A ladder of bounds on the lowest ¹A′, ³A′ and ³A″ levels of HeH₃³⁺ (cis chain, R = 1.5 bohr)

Two electrons move in the continuum around fixed nuclei: H(1), He, H(2) and H(3) form a chain with bonds R, bond angles of 120° and a dihedral angle of 0°, where R = 1.5. In atomic units Ĥ = h₁ + h₂ + 1/r₁₂, with h = −∇²/2 − 1/r_H(1) − 2/r_He − 1/r_H(2) − 1/r_H(3). Energies omit the nuclear repulsion, 1/1.5 + 2·2/1.5 + 1/2.598 + 2/2.598 + 1/3 ≈ 4.821. The point group is Cs, with H(1) at (1.56, 0, 0), He at (0.26, 0.75, 0), H(2) at (−1.04, 0, 0) and H(3) at (−1.04, −1.50, 0). In each of the sectors ¹A′ (totally symmetric), ³A′ and ³A″ (transforming like z), the levels are E₀ ≤ E₁ ≤ …, with each multiplet counted once. Enclose E₀.

Bounds are rounded outwards (lower ones and ρ down, upper ones up). Percentage gaps come from the printed numbers.

The simplest bound unites the centres. With the hydrogen-like g_A = −∇²/2 − 5/r_A, h = (1/5)g_H(1) + (2/5)g_He + (1/5)g_H(2) + (1/5)g_H(3), so dropping the repulsion and filling each g's shells gives at least −25 for singlets (1s²) and −15.625 for triplets (1s 2s). The states of h below −0.751 are counted by the eigenvalues above 1 of its Birman–Schwinger kernel. Expanding that in 1540 Sturmians, with a bound on the rest, shows that eigenvalue number 22 is at most 0.98, so there are only 21: 15×a′ + 6×a″. Gaussian orbitals |i⟩ approximate those, and 2×a″ + 4×a′ more allow for correlation. Bounds on their residuals prove h ≥ Σ eᵢ|i⟩⟨i| − 0.751(1 − P), where P projects on all 27. These are the main ones used below, with their radius about the centre of charge, their mean inverse distance from each kind of centre (which shows where they sit) and their e:

orbital | √⟨r²⟩ | ⟨1/r_H(1)⟩ | ⟨1/r_He⟩ | ⟨1/r_H(2)⟩ | ⟨1/r_H(3)⟩ | e
1a′ | 1.09 | 0.69 | 1.95 | 0.73 | 0.41 | −3.773
2a′ | 1.58 | 0.47 | 0.71 | 1.15 | 0.84 | −2.536
3a′ | 1.76 | 1.07 | 0.76 | 0.51 | 0.45 | −2.210
1a″ | 1.87 | 0.50 | 0.67 | 0.56 | 0.41 | −1.824
4a′ | 2.2 | 0.53 | 0.62 | 0.71 | 0.74 | −1.669
5a′ | 2.3 | 0.48 | 0.62 | 0.52 | 0.55 | −1.611
2a″ | 2.6 | 0.41 | 0.45 | 0.47 | 0.45 | −1.256
3a″ | 2.8 | 0.41 | 0.43 | 0.40 | 0.35 | −1.152
4a″ | 3.8 | 0.31 | 0.37 | 0.33 | 0.27 | −0.973

¹A′ has 19·20/2 (a′⊗a′) + 8·9/2 (a″⊗a″) = 226 configurations. ³A′ has 19·18/2 (a′⊗a′) + 8·7/2 (a″⊗a″) = 199 configurations. ³A″ has 19·8 (a′⊗a″) = 152 configurations. Without repulsion a configuration has its bare energy, the sum of its e. A state with an electron outside P is only known to lie above −3.773 − 0.751 = −4.524, a ceiling on every bound from these orbitals. Bazley's projection restores part of the repulsion: by Cauchy–Schwarz, 1/r₁₂ is at least the operator that is (Q r₁₂ Q)⁻¹ on a set Q of configurations and 0 elsewhere, so that replacement lowers every level.

Alone in Q, a configuration is lifted by 1/⟨r₁₂⟩, which is less than its true ⟨1/r₁₂⟩, while the others stay at their bare energies. The lowest few are:

sector | configuration | bare | ⟨r₁₂⟩ | bare + 1/⟨r₁₂⟩ | ⟨1/r₁₂⟩
¹A′ | (1a′)² | −3.773 − 3.773 = −7.546 | 1.115 | −6.65 | 1.22
¹A′ | 1a′ 2a′ | −3.773 − 2.536 = −6.309 | 1.807 | −5.76 | 0.747
¹A′ | 1a′ 3a′ | −3.773 − 2.210 = −5.983 | 1.736 | −5.41 | 0.776
¹A′ | 1a′ 4a′ | −3.773 − 1.669 = −5.442 | 2.353 | −5.02 | 0.584
³A′ | 1a′ 2a′ | −3.773 − 2.536 = −6.309 | 2.073 | −5.83 | 0.554
³A′ | 1a′ 3a′ | −3.773 − 2.210 = −5.983 | 1.977 | −5.48 | 0.586
³A′ | 1a′ 4a′ | −3.773 − 1.669 = −5.442 | 2.397 | −5.02 | 0.488
³A′ | 1a′ 5a′ | −3.773 − 1.611 = −5.384 | 2.301 | −4.95 | 0.528
³A″ | 1a′ 1a″ | −3.773 − 1.824 = −5.597 | 2.025 | −5.10 | 0.580
³A″ | 1a′ 2a″ | −3.773 − 1.256 = −5.029 | 2.714 | −4.66 | 0.432
³A″ | 1a′ 3a″ | −3.773 − 1.152 = −4.925 | 2.826 | −4.57 | 0.414
³A″ | 1a′ 4a″ | −3.773 − 0.973 = −4.746 | 3.609 | −4.47 | 0.342

With Q made of all configurations of the lowest orbitals (26 s in all), each sector's first two levels are bounded as follows:

orbitals | size of Q in ¹A′ | E₀ ≥ | E₁ ≥ | size of Q in ³A′ | E₀ ≥ | E₁ ≥ | size of Q in ³A″ | E₀ ≥ | E₁ ≥
1 | 1 | −6.649 | −6.309 | 0 | −6.309 | −5.983 | 0 | −5.597 | −5.029
2 | 3 | −6.637 | −5.983 | 1 | −5.983 | −5.827 | 0 | −5.597 | −5.029
3 | 6 | −6.623 | −5.726 | 3 | −5.825 | −5.474 | 0 | −5.597 | −5.029
4 | 7 | −6.620 | −5.726 | 3 | −5.825 | −5.474 | 3 | −5.102 | −5.029
6 | 16 | −6.600 | −5.709 | 10 | −5.810 | −5.467 | 5 | −5.099 | −5.029
9 | 31 | −6.595 | −5.699 | 22 | −5.806 | −5.463 | 14 | −5.094 | −4.925
13 | 55 | −6.591 | −5.695 | 42 | −5.804 | −5.454 | 36 | −5.083 | −4.652
21 | 141 | −6.585 | −5.691 | 120 | −5.801 | −5.452 | 90 | −5.082 | −4.649
24 | 172 | −6.571 | −5.687 | 148 | −5.800 | −5.448 | 128 | −5.070 | −4.638
27 | 226 | −6.542 | −5.673 | 199 | −5.793 | −5.443 | 152 | −5.067 | −4.637

For a normalized ψ of K symmetrized correlated Gaussians, λ = ⟨Ĥ⟩ is an upper bound and r = (Ĥ − λ)ψ is the residual. If λ < ρ ≤ E₁, then (Ĥ − E₀)(Ĥ − ρ) ≥ 0, which gives Temple's E₀ ≥ λ − ‖r‖²/(ρ − λ). Even with half its kinetic energy, h is certified to stay above −6.3. So with T the electrons' kinetic energy and any s > 0, Ĥ + c ≥ (T + s)/2 for c = 12.6 + s/2. Dividing the product by Ĥ + c discounts the residual's short wavelengths, and gives the weighted bound E₀ ≥ λ − μ(ρ + c)/(ρ − λ) for a certified μ ≥ 2⟨r|(T + s)⁻¹|r⟩. Both norms are rounded up far enough to cover the rounding of λ.

¹A′ has ρ = −5.673, s = 2 and c = 13.6:

K | λ | ‖r‖² | μ | Temple's bound | weighted bound | seconds
4 | −6.380 | 4.81 | 0.126 | −13.19 | −7.793 | 0.3
8 | −6.423 | 3.28 | 0.0634 | −10.80 | −7.094 | 0.6
16 | −6.448 | 2.06 | 0.0190 | −9.11 | −6.643 | 1.2
32 | −6.4554 | 1.19 | 0.00477 | −7.98 | −6.5038 | 2.4
64 | −6.45708 | 0.648 | 0.000790 | −7.284 | −6.46507 | 6.7
128 | −6.457350 | 0.219 | 9.87×10⁻⁵ | −6.737 | −6.458348 | 20
256 | −6.457382 | 0.0954 | 1.48×10⁻⁵ | −6.580 | −6.457532 | 68

In the last row ρ − λ = 0.784382, so the weighted bound subtracts 1.48×10⁻⁵·7.927/0.784382 ≤ 0.000150.

³A′ has ρ = −5.443, s = 2 and c = 13.6:

K | λ | ‖r‖² | μ | Temple's bound | weighted bound | seconds
4 | −5.661 | 5.34 | 0.184 | −30.2 | −12.546 | 0.2
8 | −5.726 | 2.75 | 0.0696 | −15.45 | −7.733 | 0.5
16 | −5.754 | 2.36 | 0.0241 | −13.35 | −6.387 | 1.0
32 | −5.763 | 1.07 | 0.00612 | −9.11 | −5.920 | 2.4
64 | −5.7663 | 0.668 | 0.00112 | −7.84 | −5.7946 | 6.0
128 | −5.76675 | 0.270 | 0.000192 | −6.601 | −5.77159 | 17
256 | −5.766813 | 0.113 | 2.47×10⁻⁵ | −6.116 | −5.767436 | 62

In the last row ρ − λ = 0.323813, so the weighted bound subtracts 2.47×10⁻⁵·8.157/0.323813 ≤ 0.000623.

³A″ has ρ = −4.637, s = 5 and c = 15.1:

K | λ | ‖r‖² | μ | Temple's bound | weighted bound | seconds
4 | −4.996 | 3.04 | 0.0535 | −13.47 | −6.556 | 0.3
8 | −5.029 | 2.12 | 0.0221 | −10.44 | −5.619 | 0.7
16 | −5.039 | 1.57 | 0.00895 | −8.95 | −5.272 | 1.7
32 | −5.0442 | 0.848 | 0.00232 | −7.13 | −5.1039 | 4.2
64 | −5.0453 | 0.372 | 0.000551 | −5.957 | −5.0595 | 10
128 | −5.04554 | 0.172 | 0.000142 | −5.467 | −5.04918 | 30
256 | −5.045599 | 0.106 | 3.47×10⁻⁵ | −5.306 | −5.046488 | 110

In the last row ρ − λ = 0.408599, so the weighted bound subtracts 3.47×10⁻⁵·10.463/0.408599 ≤ 0.000889.

Here are the lower bounds together. In brackets is each one's gap to the best upper bound, relative to the ionization energy (the ion's ground energy, from a separate trial function, less this level's upper bound: −3.762 + 6.457 = 2.695 for ¹A′, −3.762 + 5.766 = 2.004 for ³A′, −3.762 + 5.045 = 1.283 for ³A″).

method | ¹A′ | ³A′ | ³A″
united centres | −25 (688%) | −15.625 (492%) | −15.625 (825%)
bare | −7.546 (40%) | −6.309 (27%) | −5.597 (43%)
Bazley, one configuration | −6.649 (7.1%) | −5.983 (11%) | −5.104 (4.6%)
Bazley, 27 orbitals | −6.542 (3.1%) | −5.793 (1.3%) | −5.067 (1.7%)
Temple | −6.580 (4.5%) | −6.116 (17%) | −5.306 (20%)
weighted | −6.457532 (0.0056%) | −5.767436 (0.031%) | −5.046488 (0.069%)
E₀ ∈ | [−6.457532, −6.457382] | [−5.767436, −5.766813] | [−5.046488, −5.045599]

³A′ − ¹A′ is in [0.689946, 0.690719], and the first row whose bound on ³A′ proves that order is "bare". ³A″ − ¹A′ is in [1.410894, 1.411933], and the first row whose bound on ³A″ proves that order is "bare". Adding at least 4.821 for the centres puts ¹A′ above −1.637, at least 1.210 above separated ground-state He + H⁺ + H⁺ + H⁺ (at most −(2 − 5/16)² ≤ −2.847, by a screened 1s² trial function). Adding at least 4.821 for the centres puts ³A′ above −0.947, at least 1.553 above separated ground-state He⁺ + H + H⁺ + H⁺ (−2 − 1/2 = −2.5). The lowest triplet is ³A′, as the same methods give ³A″ ≥ −5.046488. The last trial functions have these means, which are not bounds (Σ runs over the electrons, and equivalent centres are averaged):

state | kinetic energy | r₁₂ | 1/r₁₂ | Σ1/r_H(1) | Σ1/r_He | Σ1/r_H(2) | Σ1/r_H(3)
¹A′ | 2.965 | 1.42 | 0.925 | 1.373 | 3.272 | 1.544 | 0.887
³A′ | 3.067 | 2.27 | 0.500 | 1.132 | 2.548 | 1.766 | 1.341
³A″ | 2.615 | 2.33 | 0.501 | 1.149 | 2.460 | 1.259 | 0.834